# Finding the square that refutes an approximate density matrix: 6 electrons in 5 orbitals of azete with its C4–H7 bond stretched to 1.25 Å

Azete (C₃H₃N, SMILES C1=CN=C1, with its heavy atoms numbered from the left), with its C4–H7 bond stretched from 1.08 to 1.25 Å. Bond lengths in Å: N–C4 1.27. We keep 6 electrons in 5 localized RHF/cc-pVDZ orbitals, and freeze the other 22. Filled in the mean field: 1 = sp(N), 2 = σ(C4–H7), 3 = π(N–C4). Empty: 4 = σ*(C4–H7), 5 = π*(N–C4).

H = Σ h_pq E_pq + ½ Σ (pq|rs) (E_pq E_rs − δ_qr E_ps), where E_pq = a†_p↑ a_q↑ + a†_p↓ a_q↓. It is defined by these rounded integrals, in units of 5 millihartree, with h_pq = h_qp and (pq|rs) = (qp|rs) = (rs|pq). Any others are zero.
h11 = −555, h22 = −501, h33 = −514, h44 = −359, h55 = −458, h12 = −2, h14 = 4, h24 = −50, h35 = −32
(11|11) = 152, (11|22) = 50, (11|33) = 98, (11|44) = 51, (11|55) = 93, (22|22) = 131, (22|33) = 69, (22|44) = 122, (22|55) = 82, (33|33) = 103, (33|44) = 70, (33|55) = 101, (44|44) = 125, (44|55) = 82, (55|55) = 108
(13|13) = 8, (14|14) = 1, (15|15) = 9, (23|23) = 3, (24|24) = 31, (25|25) = 6, (34|34) = 2, (35|35) = 30, (45|45) = 4
(11|12) = 1, (11|14) = −6, (11|24) = 8, (11|35) = 33, (22|12) = −2, (22|14) = 2, (22|24) = 5, (22|35) = −20, (33|12) = 1, (33|14) = −1, (33|24) = 15, (33|35) = 11, (44|12) = −2, (44|14) = 3, (44|24) = 1, (44|35) = −19, (55|14) = −1, (55|24) = 21
(12|24) = 1, (13|15) = 8, (13|25) = −1, (13|45) = −1, (14|24) = −1, (14|35) = −2, (15|25) = −1, (15|45) = −1, (23|25) = −4, (23|34) = 2, (23|45) = −3, (24|35) = −8, (25|34) = −3, (25|45) = 5, (34|45) = −3

Proved bounds are rounded outwards. Means, estimates and other approximate numbers below are rounded one at a time, so a list of them can miss its exact total in the last digit, and one that shows as zero may just be small.

Several common approximations to the lowest energy E of 6 electrons aren't the energy of any state, so they can fall below E. When one does, its one- and two-electron density matrices must give a negative mean to some operator that is really nonnegative. The aim is to find a simple one, a square |A|² = A†A, since the same squares are what a rigorous lower bound would need.

## A trial state

H is small enough to diagonalize numerically, so we use the ground state and its energy to choose a short trial state, allowing up to six configurations and 20 determinants in all. For an upper bound, mix these configurations, where |22↑0↓⟩ means a†_1↑ a†_1↓ a†_2↑ a†_2↓ a†_3↑ a†_5↓ acting on the vacuum, and so on:
φ1 = |22200⟩
φ2 = |22002⟩
φ3 = |20220⟩
φ4 = |2↑↓↑↓⟩ − |2↑↓↓↑⟩ − |2↓↑↑↓⟩ + |2↓↑↓↑⟩
φ5 = |02202⟩
φ6 = |22↑0↓⟩ − |22↓0↑⟩
The determinant |22200⟩ has the energy −2·555 − 2·501 − 2·514 + 152 + 131 + 103 + 4·50 + 4·98 + 4·69 − 2·8 − 2·3 = −1908. By the Slater–Condon rules, the lower triangle of ⟨φi|H + 1908|φj⟩ is
φ1: 0
φ2: 30, 141
φ3: 31, 0, 286
φ4: 22, 4, 4, 730
φ5: 9, 8, 0, 0, 234
φ6: 2, −20, 0, −16, −16, 192
Take ψ = 100 φ1 − 20 φ2 − 10 φ3 − 3 φ4 − 3 φ5 − 3 φ6. Then ⟨ψ|H + 1908|ψ⟩ = −107692 and ⟨ψ|ψ⟩ = 10563, so E ≤ −1908 − 107692/10563 ≤ −1918.19.

## Three approximations

For each excited configuration φk, let v be its matrix element with φ1, d its diagonal element in the matrix above, and s = ⟨φk|φk⟩. Second-order (Epstein–Nesbet) perturbation theory gives it the amplitude −v/d and lowers the energy by v²/d. Treating the excitations as independent solves each 2 × 2 problem with φ1 exactly, which lowers the energy by √((d/2s)² + v²/s) − d/2s. The coupled electron pair approximation CEPA(0) keeps the couplings between the excitations, and solves Σ_l K_kl t_l = −v_k, with K the excited configurations' block of the matrix above. Each excitation then lowers the energy by −v t. We confine all three methods to these configurations, which we picked from the single and double excitations of φ1 in the ground state.

| configuration | v | d | s | second order | independent | CEPA(0) t | −v t |
| --- | --- | --- | --- | --- | --- | --- | --- |
| φ2 | 30 | 141 | 1 | 6.38 | 6.12 | −0.2154 | 6.46 |
| φ3 | 31 | 286 | 1 | 3.36 | 3.32 | −0.108 | 3.35 |
| φ4 | 22 | 730 | 4 | 0.66 | 0.66 | −0.029 | 0.64 |
| φ5 | 9 | 234 | 1 | 0.35 | 0.35 | −0.0337 | 0.30 |
| φ6 | 2 | 192 | 2 | 0.02 | 0.02 | −0.038 | 0.08 |

The energies are about −1918.77 from second-order perturbation theory, −1918.47 from independent excitations and −1918.83 from CEPA(0). Diagonalizing gives E ≈ −1918.64 (computed, not proved), so two of them are too low. Consider CEPA(0).

## Its density matrices

The linear equations make ⟨u|H − E₁|u⟩ stationary, for u = φ1 + Σ t φ and E₁ the energy of φ1, and its value is then Σ v t. So the method's energy is Σ w ⟨u|H|u⟩ for these unnormalized vectors u and weights w, with the amplitudes rounded:
u1 = φ1 − 0.215 φ2 − 0.108 φ3 − 0.029 φ4 − 0.034 φ5 − 0.038 φ6, with w = 1
u2 = φ1, with w = −0.065297
The last weight makes Σ w ⟨u|u⟩ = 1. With these rounded amplitudes, taking the means of all one- and two-electron operators by the same rule gives the energy −1918.83 and the occupations (1.998, 1.973, 1.901, 0.027, 0.101), after rounding. Only φ1 has a negative weight. So a square can be negative only if it is smaller on u1 than on φ1, for their lengths.

## The search

Let P_pp = a_p↓ a_p↑ and P_pq = a_q↓ a_p↑ + a_p↓ a_q↑ remove singlet pairs, let R_pq = (√2 a_q↑ a_p↑, a_q↓ a_p↑ + a_q↑ a_p↓, √2 a_q↓ a_p↓) remove a triplet pair, and let S_pq = ½ a_p† σ a_q, with σ the Pauli matrices. Write P12 for P_pq with p = 1 and q = 2, and so on, and sum a vector's square over its components. Squares of the P and R make up the D condition, those of their adjoints the Q condition, and those of the E and S the G condition. In each of the six types P, R, P†, R†, E and S, start from an operator A that annihilates φ1, and an operator B that takes φ1, or another configuration, to the same place as A takes an excited configuration. The mean of |A + cB|² is least at c = −⟨A†B⟩/⟨B†B⟩, where it is ⟨A†A⟩ − ⟨A†B⟩²/⟨B†B⟩. To find such pairs, compute these means for every A that annihilates φ1 and every B of its type that doesn't, apart from the E_pp and S_pp.

Of the 36 pairs with |⟨A†B⟩| > 0.02 and ⟨B†B⟩ > 0.1, the table has the eight with the largest ⟨A†B⟩²/⟨B†B⟩, taking at most two of each type.

| A | B | ⟨A†A⟩ | ⟨A†B⟩ | ⟨B†B⟩ | least mean |
| --- | --- | --- | --- | --- | --- |
| P44 | P22 | 0.01166 | −0.10800 | 0.98497 | −0.0002 |
| P55 | P33 | 0.0474 | −0.2150 | 0.9475 | −0.0014 |
| P22† | P44† | 0.01166 | −0.10800 | 0.98497 | −0.0002 |
| P33† | P55† | 0.0462 | −0.2150 | 0.9464 | −0.0026 |
| E24 | E42 | 0.0250 | −0.2160 | 1.9716 | 0.0013 |
| E35 | E53 | 0.0999 | −0.4300 | 1.9002 | 0.0026 |
| S24 | S42 | 0.01876 | 0.16200 | 1.47872 | 0.0010 |
| S35 | S53 | 0.0706 | 0.3225 | 1.4208 | −0.0026 |

An operator can take part in several excitations, and then it needs a partner for each. So in each type, take up to ten operators from the leading pairs, and try every set of two to four of them that has an A and a B and is connected by means above 0.02 in size. The best set is the one whose matrix of means ⟨X†Y⟩ has the lowest eigenvalue, after a penalty for each extra operator. Of the 46 sets tried, here is the best in each type, unless it has only two operators, with the lower triangle of its matrix of means.

For moving an electron:
E24: 0.0250
E42: −0.2160, 1.9716
E53: 0.0580, −0.0187, 1.9002
Before rounding, its lowest eigenvalue is about −0.0003.

For moving an electron with a spin matrix:
S35: 0.0706
S42: −0.0435, 1.4787
S53: 0.3225, −0.0141, 1.4208
Before rounding, its lowest eigenvalue is about −0.0035.

## A negative square

Among the best sets of each type, the most negative eigenvalue is about −0.0035, and comes from moving an electron with a spin matrix. Rounding its eigenvector gives the square
|S35 + 0.03 S42 − 0.23 S53|²
Its matrix elements ⟨u|·|u⟩ in u1 and u2 are about 0.00159 and 0.08070. With their weights these add up to about −0.00368, and exact arithmetic confirms that the sum is negative. In ψ, which is a real state, the same square has the mean 0.00233.

## Result

So it is proved that no state, pure or mixed, has these density matrices: they break the G condition. The lowest eigenvalues of the whole D, Q and G matrices, in these operators, are about −0.0025, −0.0027 and −0.0051. Imposing all three conditions and minimizing gives a lower bound of about −1919.15 (computed, not proved), which is 0.32 below the approximate energy. So these squares rule out the method's density matrices, but this bound doesn't rule out its energy.

# The same method for 6 electrons in 5 orbitals of azete with its C4–H7 bond stretched to 1.80 Å

Azete (C₃H₃N, SMILES C1=CN=C1, with its heavy atoms numbered from the left), with its C4–H7 bond stretched from 1.08 to 1.80 Å. Bond lengths in Å: N–C4 1.27. We keep 6 electrons in 5 localized RHF/cc-pVDZ orbitals, and freeze the other 22. Filled in the mean field: 1 = sp(N), 2 = σ(C4–H7), 3 = π(N–C4). Empty: 4 = σ*(C4–H7), 5 = π*(N–C4).

H = Σ h_pq E_pq + ½ Σ (pq|rs) (E_pq E_rs − δ_qr E_ps), where E_pq = a†_p↑ a_q↑ + a†_p↓ a_q↓. It is defined by these rounded integrals, in units of 5 millihartree, with h_pq = h_qp and (pq|rs) = (qp|rs) = (rs|pq). Any others are zero.
h11 = −551, h22 = −419, h33 = −505, h44 = −363, h55 = −440, h12 = −6, h14 = 10, h24 = −58, h35 = −40
(11|11) = 152, (11|22) = 46, (11|33) = 99, (11|44) = 50, (11|55) = 92, (22|22) = 103, (22|33) = 61, (22|44) = 101, (22|55) = 72, (33|33) = 104, (33|44) = 65, (33|55) = 101, (44|44) = 106, (44|55) = 76, (55|55) = 108
(13|13) = 9, (14|14) = 2, (15|15) = 9, (23|23) = 2, (24|24) = 32, (25|25) = 5, (34|34) = 2, (35|35) = 30, (45|45) = 4
(11|12) = 1, (11|14) = −9, (11|24) = 10, (11|35) = 33, (22|12) = −1, (22|14) = 3, (22|24) = 5, (22|35) = −16, (33|12) = 1, (33|14) = −3, (33|24) = 18, (33|35) = 11, (44|12) = −1, (44|14) = 3, (44|24) = 2, (44|35) = −15, (55|12) = 1, (55|14) = −1, (55|24) = 23, (55|35) = −1
(12|24) = 2, (13|15) = 8, (13|25) = −1, (13|45) = −1, (14|24) = −1, (14|35) = −4, (15|25) = −1, (15|45) = −1, (23|25) = −3, (23|34) = 2, (23|45) = −2, (24|35) = −8, (25|34) = −2, (25|45) = 4, (34|45) = −2

Several common approximations to the lowest energy E of 6 electrons aren't the energy of any state, so they can fall below E.

## A trial state

H is small enough to diagonalize numerically, so we use the ground state and its energy to choose a short trial state, allowing up to six configurations and 20 determinants in all. For an upper bound, mix these configurations, where |2↑↓↑↓⟩ means a†_1↑ a†_1↓ a†_2↑ a†_3↓ a†_4↑ a†_5↓ acting on the vacuum, and so on:
φ1 = |22200⟩
φ2 = |20220⟩
φ3 = |22002⟩
φ4 = |2↑↓↑↓⟩ − |2↑↓↓↑⟩ − |2↓↑↑↓⟩ + |2↓↑↓↑⟩
φ5 = |02202⟩
φ6 = |↑2↑↓↓⟩ − |↑2↓↓↑⟩ − |↓2↑↑↓⟩ + |↓2↓↑↑⟩
The determinant |22200⟩ has the energy −2·551 − 2·419 − 2·505 + 152 + 103 + 104 + 4·46 + 4·99 + 4·61 − 2·9 − 2·2 = −1789. By the Slater–Condon rules, the lower triangle of ⟨φi|H + 1789|φj⟩ is
φ1: 0
φ2: 32, 143
φ3: 30, 0, 144
φ4: 20, 8, 8, 454
φ5: 9, 0, 9, 0, 238
φ6: 16, 0, 14, 8, −2, 876
Take ψ = 100 φ1 − 20 φ2 − 19 φ3 − 3 φ4 − 3 φ5 − φ6. Then ⟨ψ|H + 1789|ψ⟩ = −142846 and ⟨ψ|ψ⟩ = 10810, so E ≤ −1789 − 142846/10810 ≤ −1802.21.

## Three approximations

| configuration | v | d | s | second order | independent | CEPA(0) t | −v t |
| --- | --- | --- | --- | --- | --- | --- | --- |
| φ2 | 32 | 143 | 1 | 7.161 | 6.834 | −0.22174 | 7.096 |
| φ3 | 30 | 144 | 1 | 6.250 | 6.000 | −0.203 | 6.090 |
| φ4 | 20 | 454 | 4 | 0.881 | 0.874 | −0.0363 | 0.726 |
| φ5 | 9 | 238 | 1 | 0.340 | 0.340 | −0.03026 | 0.272 |
| φ6 | 16 | 876 | 4 | 0.292 | 0.292 | −0.01476 | 0.236 |

The energies are about −1803.92 from second-order perturbation theory, −1803.34 from independent excitations and −1803.42 from CEPA(0). Diagonalizing gives E ≈ −1803.25 (computed, not proved), so all three are too low. Consider CEPA(0).

## Its density matrices

The linear equations make ⟨u|H − E₁|u⟩ stationary, for u = φ1 + Σ t φ and E₁ the energy of φ1, and its value is then Σ v t. So the method's energy is Σ w ⟨u|H|u⟩ for these unnormalized vectors u and weights w, with the amplitudes rounded:
u1 = φ1 − 0.222 φ2 − 0.203 φ3 − 0.036 φ4 − 0.03 φ5 − 0.015 φ6, with w = 1
u2 = φ1, with w = −0.097477
With these rounded amplitudes, taking the means of all one- and two-electron operators by the same rule gives the energy −1803.42 and the occupations (1.997, 1.896, 1.911, 0.105, 0.090), after rounding. Only φ1 has a negative weight. So a square can be negative only if it is smaller on u1 than on φ1, for their lengths.

## The search

Of the 32 pairs with |⟨A†B⟩| > 0.02 and ⟨B†B⟩ > 0.1, the table has the eight with the largest ⟨A†B⟩²/⟨B†B⟩, taking at most two of each type.

| A | B | ⟨A†A⟩ | ⟨A†B⟩ | ⟨B†B⟩ | least mean |
| --- | --- | --- | --- | --- | --- |
| P44 | P22 | 0.0493 | −0.2220 | 0.9455 | −0.0028 |
| P55 | P33 | 0.04211 | −0.20300 | 0.95271 | −0.0011 |
| P22† | P44† | 0.0493 | −0.2220 | 0.9446 | −0.0029 |
| P33† | P55† | 0.0412 | −0.2030 | 0.9518 | −0.0021 |
| E24 | E42 | 0.1012 | −0.4440 | 1.8928 | −0.0030 |
| E35 | E53 | 0.0868 | −0.4060 | 1.9080 | 0.0004 |
| S24 | S42 | 0.0759 | 0.3330 | 1.4196 | −0.0022 |
| S35 | S53 | 0.0638 | 0.3045 | 1.4297 | −0.0011 |

Of the 63 sets tried, here is the best in each type, unless it has only two operators, with the lower triangle of its matrix of means.

For moving an electron:
E24: 0.1012
E42: −0.4440, 1.8928
E53: 0.0720, −0.0306, 1.9080
Before rounding, its lowest eigenvalue is about −0.0049.

For moving an electron with a spin matrix:
S24: 0.0759
S42: 0.3330, 1.4196
S53: −0.0540, −0.0229, 1.4297
Before rounding, its lowest eigenvalue is about −0.0037.

## A negative square

Among the best sets of each type, the most negative eigenvalue is about −0.0049, and comes from moving an electron. Rounding its eigenvector gives the square
|E24 + 0.23 E42 − 0.03 E53|²
Its matrix elements ⟨u|·|u⟩ in u1 and u2 are about 0.005355 and 0.107600. With their weights these add up to about −0.00513, and exact arithmetic confirms that the sum is negative. In ψ, which is a real state, the same square has the mean 0.00576.

## Result

So it is proved that no state, pure or mixed, has these density matrices: they break the G condition. The lowest eigenvalues of the whole D, Q and G matrices, in these operators, are about −0.0027, −0.0027 and −0.0049. Imposing all three conditions and minimizing gives a lower bound of about −1803.86 (computed, not proved), which is 0.44 below the approximate energy. So these squares rule out the method's density matrices, but this bound doesn't rule out its energy.

# The same method for 6 electrons in 5 orbitals of azete with its C4–H7 bond stretched to 2.60 Å

Azete (C₃H₃N, SMILES C1=CN=C1, with its heavy atoms numbered from the left), with its C4–H7 bond stretched from 1.08 to 2.60 Å. Bond lengths in Å: N–C4 1.27. We keep 6 electrons in 5 localized RHF/cc-pVDZ orbitals, and freeze the other 22. Filled in the mean field: 1 = sp(N), 2 = σ(C4–H7), 3 = π(N–C4). Empty: 4 = σ*(C4–H7), 5 = π*(N–C4).

H = Σ h_pq E_pq + ½ Σ (pq|rs) (E_pq E_rs − δ_qr E_ps), where E_pq = a†_p↑ a_q↑ + a†_p↓ a_q↓. It is defined by these rounded integrals, in units of 5 millihartree, with h_pq = h_qp and (pq|rs) = (qp|rs) = (rs|pq). Any others are zero.
h11 = −546, h22 = −341, h33 = −495, h44 = −345, h55 = −421, h12 = −13, h14 = 19, h24 = −66, h35 = −47
(11|11) = 150, (11|22) = 42, (11|33) = 99, (11|44) = 53, (11|55) = 90, (22|22) = 78, (22|33) = 53, (22|44) = 81, (22|55) = 61, (33|33) = 106, (33|44) = 63, (33|55) = 101, (44|44) = 90, (44|55) = 72, (55|55) = 108
(12|12) = 1, (13|13) = 9, (14|14) = 4, (15|15) = 8, (23|23) = 1, (24|24) = 33, (25|25) = 3, (34|34) = 2, (35|35) = 30, (45|45) = 3
(11|12) = 1, (11|14) = −14, (11|24) = 13, (11|35) = 32, (22|14) = 4, (22|24) = −1, (22|35) = −12, (33|12) = 3, (33|14) = −5, (33|24) = 21, (33|35) = 12, (44|14) = 4, (44|24) = 3, (44|35) = −11, (55|12) = 3, (55|14) = −2, (55|24) = 27, (55|35) = −2
(12|24) = 4, (12|35) = −1, (13|15) = 8, (13|25) = −1, (13|34) = −1, (13|45) = −1, (14|24) = −1, (14|35) = −6, (15|25) = −1, (15|34) = −1, (15|45) = −1, (23|25) = −2, (23|34) = 1, (23|45) = −2, (24|35) = −8, (25|34) = −2, (25|45) = 3, (34|45) = −2

Several common approximations to the lowest energy E of 6 electrons aren't the energy of any state, so they can fall below E.

## A trial state

H is small enough to diagonalize numerically, so we use the ground state and its energy to choose a short trial state, allowing up to six configurations and 20 determinants in all. For an upper bound, mix these configurations, where |2↑↓↑↓⟩ means a†_1↑ a†_1↓ a†_2↑ a†_3↓ a†_4↑ a†_5↓ acting on the vacuum, and so on:
φ1 = |22200⟩
φ2 = |20220⟩
φ3 = |22002⟩
φ4 = |2↑↓↑↓⟩ − |2↑↓↓↑⟩ − |2↓↑↑↓⟩ + |2↓↑↓↑⟩
φ5 = |↑2↑↓↓⟩ − |↑2↓↓↑⟩ − |↓2↑↑↓⟩ + |↓2↓↑↑⟩
φ6 = |02202⟩
The determinant |22200⟩ has the energy −2·546 − 2·341 − 2·495 + 150 + 78 + 106 + 4·42 + 4·99 + 4·53 − 2·1 − 2·9 − 2·1 = −1676. By the Slater–Condon rules, the lower triangle of ⟨φi|H + 1676|φj⟩ is
φ1: 0
φ2: 33, 80
φ3: 30, 0, 144
φ4: 20, 8, 8, 316
φ5: 22, 0, 22, 10, 808
φ6: 8, 0, 9, 0, −4, 246
Take ψ = 50 φ1 − 17 φ2 − 9 φ3 − 2 φ4 − φ5 − φ6. Then ⟨ψ|H + 1676|ψ⟩ = −51576 and ⟨ψ|ψ⟩ = 2891, so E ≤ −1676 − 51576/2891 ≤ −1693.84.

## Three approximations

| configuration | v | d | s | second order | independent | CEPA(0) t | −v t |
| --- | --- | --- | --- | --- | --- | --- | --- |
| φ2 | 33 | 80 | 1 | 13.613 | 11.856 | −0.4078 | 13.457 |
| φ3 | 30 | 144 | 1 | 6.250 | 6.000 | −0.20086 | 6.026 |
| φ4 | 20 | 316 | 4 | 1.266 | 1.246 | −0.0472 | 0.944 |
| φ5 | 22 | 808 | 4 | 0.599 | 0.597 | −0.0213 | 0.469 |
| φ6 | 8 | 246 | 1 | 0.260 | 0.260 | −0.0255 | 0.204 |

The energies are about −1697.99 from second-order perturbation theory, −1695.96 from independent excitations and −1697.10 from CEPA(0). Diagonalizing gives E ≈ −1695.40 (computed, not proved), so all three are too low. Consider CEPA(0).

## Its density matrices

The linear equations make ⟨u|H − E₁|u⟩ stationary, for u = φ1 + Σ t φ and E₁ the energy of φ1, and its value is then Σ v t. So the method's energy is Σ w ⟨u|H|u⟩ for these unnormalized vectors u and weights w, with the amplitudes rounded:
u1 = φ1 − 0.408 φ2 − 0.201 φ3 − 0.047 φ4 − 0.021 φ5 − 0.026 φ6, with w = 1
u2 = φ1, with w = −0.218141
With these rounded amplitudes, taking the means of all one- and two-electron operators by the same rule gives the energy −1697.10 and the occupations (1.997, 1.658, 1.909, 0.344, 0.093), after rounding. Only φ1 has a negative weight. So a square can be negative only if it is smaller on u1 than on φ1, for their lengths.

## The search

Of the 32 pairs with |⟨A†B⟩| > 0.02 and ⟨B†B⟩ > 0.1, the table has the eight with the largest ⟨A†B⟩²/⟨B†B⟩, taking at most two of each type.

| A | B | ⟨A†A⟩ | ⟨A†B⟩ | ⟨B†B⟩ | least mean |
| --- | --- | --- | --- | --- | --- |
| P44 | P22 | 0.16646 | −0.40800 | 0.82470 | −0.0354 |
| P55 | P33 | 0.0411 | −0.2010 | 0.9490 | −0.0015 |
| P22† | P44† | 0.1665 | −0.4080 | 0.8229 | −0.0358 |
| P33† | P55† | 0.0404 | −0.2010 | 0.9483 | −0.0022 |
| E24 | E42 | 0.3373 | −0.8160 | 1.6521 | −0.0657 |
| E35 | E53 | 0.0887 | −0.4020 | 1.9046 | 0.0039 |
| S24 | S42 | 0.2530 | 0.6120 | 1.2390 | −0.0493 |
| S35 | S53 | 0.06392 | 0.30150 | 1.42580 | 0.0002 |

Of the 63 sets tried, the best in each type has only two operators.

## A negative square

Among the best sets of each type, the most negative eigenvalue is about −0.0531, and comes from moving an electron. Rounding its eigenvector gives the square
|E24 + 0.48 E42|²
Its matrix elements ⟨u|·|u⟩ in u1 and u2 are about 0.03514 and 0.46080. With their weights these add up to about −0.06538, and exact arithmetic confirms that the sum is negative. In ψ, which is a real state, the same square has the mean 0.05069.

## Result

So it is proved that no state, pure or mixed, has these density matrices: they break the G condition. The lowest eigenvalues of the whole D, Q and G matrices, in these operators, are about −0.0286, −0.0289 and −0.0550. Imposing all three conditions and minimizing gives a lower bound of about −1696.01 (computed, not proved), which rules out the approximate energy too, by 1.09.

# The same method for 6 electrons in 5 orbitals of the azide ion with its N1–N2 and N2–N3 bonds stretched to 1.35 Å

The azide ion (N₃⁻, SMILES [N-]=[N+]=[N-], with its heavy atoms numbered from the left), with its N1–N2 and N2–N3 bonds stretched from 1.16 to 1.35 Å. It lies along z. We keep 6 electrons in 5 localized RHF/6-31G orbitals, and freeze the other 16. Filled in the mean field: 1 = πx(N1–N2), 2 = πx(N2–N3), 3 = πy(N2–N3). Empty: 4 = πx*(N1–N2–N3), 5 = πy*(N1–N2–N3).

H = Σ h_pq E_pq + ½ Σ (pq|rs) (E_pq E_rs − δ_qr E_ps), where E_pq = a†_p↑ a_q↑ + a†_p↓ a_q↓. It is defined by these rounded integrals, in millihartree, with h_pq = h_qp and (pq|rs) = (qp|rs) = (rs|pq). Any others are zero.
h11 = −1859, h22 = −2201, h33 = −2212, h44 = −1887, h55 = −1956, h12 = −183, h14 = 250, h24 = −31, h35 = −11
(11|11) = 509, (11|22) = 300, (11|33) = 290, (11|44) = 435, (11|55) = 408, (22|22) = 509, (22|33) = 469, (22|44) = 435, (22|55) = 408, (33|33) = 509, (33|44) = 408, (33|55) = 435, (44|44) = 490, (44|55) = 456, (55|55) = 490
(12|12) = 36, (13|13) = 4, (14|14) = 134, (15|15) = 11, (23|23) = 20, (24|24) = 134, (25|25) = 11, (34|34) = 11, (35|35) = 134, (45|45) = 17
(11|12) = 14, (11|14) = 70, (11|24) = −98, (11|35) = −87, (22|12) = 14, (22|14) = −98, (22|24) = 70, (22|35) = 58, (33|12) = 14, (33|14) = −87, (33|24) = 58, (33|35) = 70, (44|12) = 31, (44|14) = −38, (44|24) = −38, (44|35) = −34, (55|12) = 27, (55|14) = −34, (55|24) = −34, (55|35) = −38
(12|14) = −47, (12|24) = −47, (12|35) = −37, (13|15) = −5, (13|25) = −5, (13|34) = −5, (13|45) = 2, (14|24) = −10, (14|35) = −13, (15|23) = −6, (15|25) = 1, (15|34) = 1, (15|45) = −2, (23|25) = 6, (23|34) = 6, (23|45) = 13, (24|35) = 112, (25|34) = 11, (25|45) = −2, (34|45) = −2

Several common approximations to the lowest energy E of 6 electrons aren't the energy of any state, so they can fall below E.

## A trial state

H is small enough to diagonalize numerically, so we use the ground state and its energy to choose a short trial state, allowing up to six configurations and 20 determinants in all. For an upper bound, mix these configurations, where |22↑0↓⟩ means a†_1↑ a†_1↓ a†_2↑ a†_2↓ a†_3↑ a†_5↓ acting on the vacuum, and so on:
φ1 = |22200⟩
φ2 = |2↑↑↓↓⟩ − |2↑↓↓↑⟩ − |2↓↑↑↓⟩ + |2↓↓↑↑⟩
φ3 = |02220⟩
φ4 = |22002⟩
φ5 = |20220⟩
φ6 = |22↑0↓⟩ − |22↓0↑⟩
The determinant |22200⟩ has the energy −2·1859 − 2·2201 − 2·2212 + 509 + 509 + 509 + 4·300 + 4·290 + 4·469 − 2·36 − 2·4 − 2·20 = −6901. By the Slater–Condon rules, the lower triangle of ⟨φi|H + 6901|φj⟩ is
φ1: 0
φ2: −426, 3866
φ3: 134, 0, 727
φ4: 134, −422, 0, 725
φ5: 134, −422, 36, 0, 727
φ6: 0, 352, 0, −216, 0, 864
Take ψ = 50 φ1 + 4 φ2 − 8 φ3 − 7 φ4 − 6 φ5 − 3 φ6. Then ⟨ψ|H + 6901|ψ⟩ = −244119 and ⟨ψ|ψ⟩ = 2731, so E ≤ −6901 − 244119/2731 ≤ −6990.3.

## Three approximations

| configuration | v | d | s | second order | independent | CEPA(0) t | −v t |
| --- | --- | --- | --- | --- | --- | --- | --- |
| φ2 | −426 | 3866 | 4 | 46.9 | 44.9 | 0.0861 | 36.7 |
| φ3 | 134 | 727 | 1 | 24.7 | 23.9 | −0.178 | 23.9 |
| φ4 | 134 | 725 | 1 | 24.8 | 24.0 | −0.157 | 21.0 |
| φ5 | 134 | 727 | 1 | 24.7 | 23.9 | −0.125 | 16.8 |
| φ6 | 0 | 864 | 2 | 0.0 | 0.0 | −0.074 | 0.0 |

The energies are about −7022.1 from second-order perturbation theory, −7017.7 from independent excitations and −6999.4 from CEPA(0). Diagonalizing gives E ≈ −7008.1 (computed, not proved), so two of them are too low. Consider independent excitations.

## Its density matrices

For u = φ1 + t φk, and E₁ the energy of φ1, ⟨u|H − E₁|u⟩ is 2tv + t²d. Dividing by ⟨u|u⟩ and minimizing solves the 2 × 2 problem. So the method's energy is Σ w ⟨u|H|u⟩ for these unnormalized vectors u and weights w, with the amplitudes rounded:
u1 = φ1 + 0.105 φ2, with w = 1/1.0441
u2 = φ1 − 0.178 φ3, with w = 1/1.031684
u3 = φ1 − 0.179 φ4, with w = 1/1.032041
u4 = φ1 − 0.178 φ5, with w = 1/1.031684
u5 = φ1, with w = −3
With these rounded amplitudes, taking the means of all one- and two-electron operators by the same rule gives the energy −7017.7 and the occupations (1.939, 1.896, 1.896, 0.165, 0.104), after rounding. Only φ1 has a negative weight. So a square can be negative only if it is smaller on the other vectors, taken together, than on φ1, for their lengths.

## The search

Of the 22 pairs with |⟨A†B⟩| > 0.02 and ⟨B†B⟩ > 0.1, the table has the eight with the largest ⟨A†B⟩²/⟨B†B⟩, taking at most two of each type.

| A | B | ⟨A†A⟩ | ⟨A†B⟩ | ⟨B†B⟩ | least mean |
| --- | --- | --- | --- | --- | --- |
| R45 | R23 | 0.06336 | −0.60339 | 5.43939 | −0.0036 |
| P11† | P44† | 0.0307 | −0.1725 | 0.8963 | −0.0025 |
| P22† | P44† | 0.0307 | −0.1725 | 0.8963 | −0.0025 |
| R23† | R45† | 0.0634 | −0.6034 | 5.2551 | −0.0059 |
| E24 | E53 | 0.1459 | −0.4023 | 1.9379 | 0.0624 |
| E35 | E42 | 0.1466 | −0.4023 | 1.8772 | 0.0604 |
| S24 | S42 | 0.0461 | 0.2588 | 1.3445 | −0.0037 |
| S35 | S53 | 0.0466 | 0.2602 | 1.3901 | −0.0021 |

Of the 29 sets tried, here is the best in each type, unless it has only two operators, with the lower triangle of its matrix of means.

For adding a singlet pair:
P11†: 0.0307
P22†: 0.0000, 0.0307
P44†: −0.1725, −0.1725, 0.8963
Before rounding, its lowest eigenvalue is about −0.0333.

For moving an electron:
E24: 0.1459
E35: 0.0000, 0.1466
E42: −0.3451, −0.4023, 1.8772
E53: −0.4023, −0.3469, 0.0000, 1.9379
Before rounding, its lowest eigenvalue is about −0.1288.

## A negative square

Among the best sets of each type, the most negative eigenvalue is about −0.1288, and comes from moving an electron. Rounding its eigenvector gives the square
|E24 + E35 + 0.37 E42 + 0.36 E53|²
Its matrix elements ⟨u|·|u⟩ in u1, u2, u3, u4 and u5 are about 0.11971, 0.54121, 0.34809, 0.34114 and 0.53300. With their weights these add up to about −0.29181, and exact arithmetic confirms that the sum is negative. In ψ, which is a real state, the same square has the mean 0.08530.

## Result

So it is proved that no state, pure or mixed, has these density matrices: they break the G condition. The lowest eigenvalues of the whole D, Q and G matrices, in these operators, are about −0.0035, −0.0333 and −0.1288. Imposing all three conditions and minimizing gives a lower bound of about −7016.9 (computed, not proved), which rules out the approximate energy too, by 0.8.